Gap of a frustration-free condensate with 3 modes

N bosons with annihilators a, b, c have the Hamiltonian H/N, where H = B₁†B₁ + 2B₂†B₂ + 3B₃†B₃ and
B₁ = a² − ac
B₂ = a² − c²
B₃ = 2ab − b²
Bound the least nonzero level Δ as N → ∞.

All bounds are rounded outwards (lower ones down, upper ones up). The percentage width comes from the printed bounds.

H is a sum of positive terms hᵢⱼ, one for each pair of particles. On monomials in the creation operators it acts by differentiation, and is an integer matrix. Two particles: H = [[6,−1,−4], [−2,1,0], [−4,0,4]] on a²,ac,c²; H = [[12,−12], [−6,6]] on ab,b²; and H = 0 on any other pair. So a pair term has norm 18.

Upper bounds. A condensate φ on which every B vanishes has zero energy. Move one boson to an eigenvector of the weighted sum of ∇B∇Bᵀ/|φ|². That state is an eigenstate of H/N up to an error of order 1/√N, so each nonzero eigenvalue x is at least Δ. For example, by amplitudes a:b:c,
1:0:1 has [[9,0,−9], [0,12,0], [−9,0,9]]/2, x(x − 6)(x − 9) = 0, so Δ ≤ 6.
1:2:1 has [[19,−8,−3], [−8,4,0], [−3,0,3]]/2, x(x² − 13x + 18) = 0, so Δ ≤ (13 − √97)/2 ≤ 1.5756.

Lower bounds. H² sums products of pair terms that coincide (≥ 0), share one particle (T) or are disjoint (R ≥ 0). If T + tR ≥ κH for n particles and some fixed t, averaging over the n-subsets of N particles gives T + tR(n − 3)/(N − 3) ≥ κH(N − 2)/(n − 2). For large N the left side is at most H², so Δ ≥ κ/(n − 2). For n = 3, κ is the least generalized eigenvalue away from the zero mode. On the classes of connected states on which H acts:
a³,a²c,ac²,c³: H = [[18,−2,−4,0], [−6,8,−2,−12], [−12,−2,6,0], [0,−4,0,12]], T = [[222,−30,−52,24], [−90,68,2,−120], [−156,2,50,0], [24,−40,0,96]], 5κ³ − 122κ² + 881κ − 1792 = 0, κ = 3.447
a²b,ab²,abc,b³,b²c,bc²: H = [[30,−12,−1,0,0,−4], [−12,30,0,−36,0,0], [−2,0,13,0,−12,0], [0,−12,0,18,0,0], [0,0,−6,0,6,0], [−4,0,0,0,0,4]], T = [[576,−504,−36,432,12,−96], [−504,936,12,−1080,0,48], [−72,24,24,0,−12,0], [144,−360,0,432,0,0], [12,0,−6,0,0,0], [−96,48,0,0,0,0]], κ⁵ − 36κ⁴ − 12κ³ + 3888κ² − 576κ − 27648 = 0, κ = −9.090
That proves nothing.
For n = 4, t = 1, κ is the least generalized eigenvalue away from the zero mode. On the classes of connected states on which H acts:
a⁴,a³c,a²c²,ac³,c⁴: H = [[36,−3,−4,0,0], [−12,21,−4,−12,0], [−24,−6,14,−3,−24], [0,−12,−2,15,0], [0,0,−4,0,24]], T + R = [[1104,−126,−148,48,96], [−504,474,−48,−300,96], [−888,−72,320,−18,−672], [192,−300,−12,270,0], [96,24,−112,0,480]], 26κ⁴ − 2133κ³ + 61608κ² − 733604κ + 2968656 = 0, κ = 8.621
the 10 states connected to a³b: κ = −8.131
That proves nothing.

Lower bounds on Δ as n grows. Knabe's version uses only the n-particle gap ε and the pair term's norm, and the other columns are κ/(n − 2):
n | largest matrix | gap ε of H ≥ | Knabe (ε − 18)/(n − 2) | t = 0 | t = 1 | t = 100 | seconds
3 | 6 | 0.4616 | none | fails (≈ −9.1) | fails (≈ −9.1) | fails (≈ −9.1) | 0.01
4 | 10 | 1.07 | none | fails (≈ −5.3) | fails (≈ −4.1) | fails (≈ −1.4) | 0.01
5 | 15 | 1.822 | none | fails (≈ −3.7) | fails (≈ −2.3) | 0.282 | 0.02
7 | 28 | 3.847 | none | fails (≈ −2.2) | fails (≈ −0.92) | 1.35 | 0.02
10 | 55 | 8.282 | none | fails (≈ −1.3) | fails (≈ −0.011) | 1.539 | 0.02
15 | 120 | 18.92 | 0.0707 | fails (≈ −0.66) | 0.663 | 1.559 | 0.07
25 | 325 | 35.4 | 0.756 | fails (≈ −0.20) | 1.07 | 1.5668 | 0.6

So 1.5668 ≤ Δ ≤ 1.5756, a width of 0.56% of the upper bound. A worst state (uncertified) at n = 25, t = 100 has mean composition 16:65:19%, against 17:67:17% (100% in all before rounding) for the best condensate above.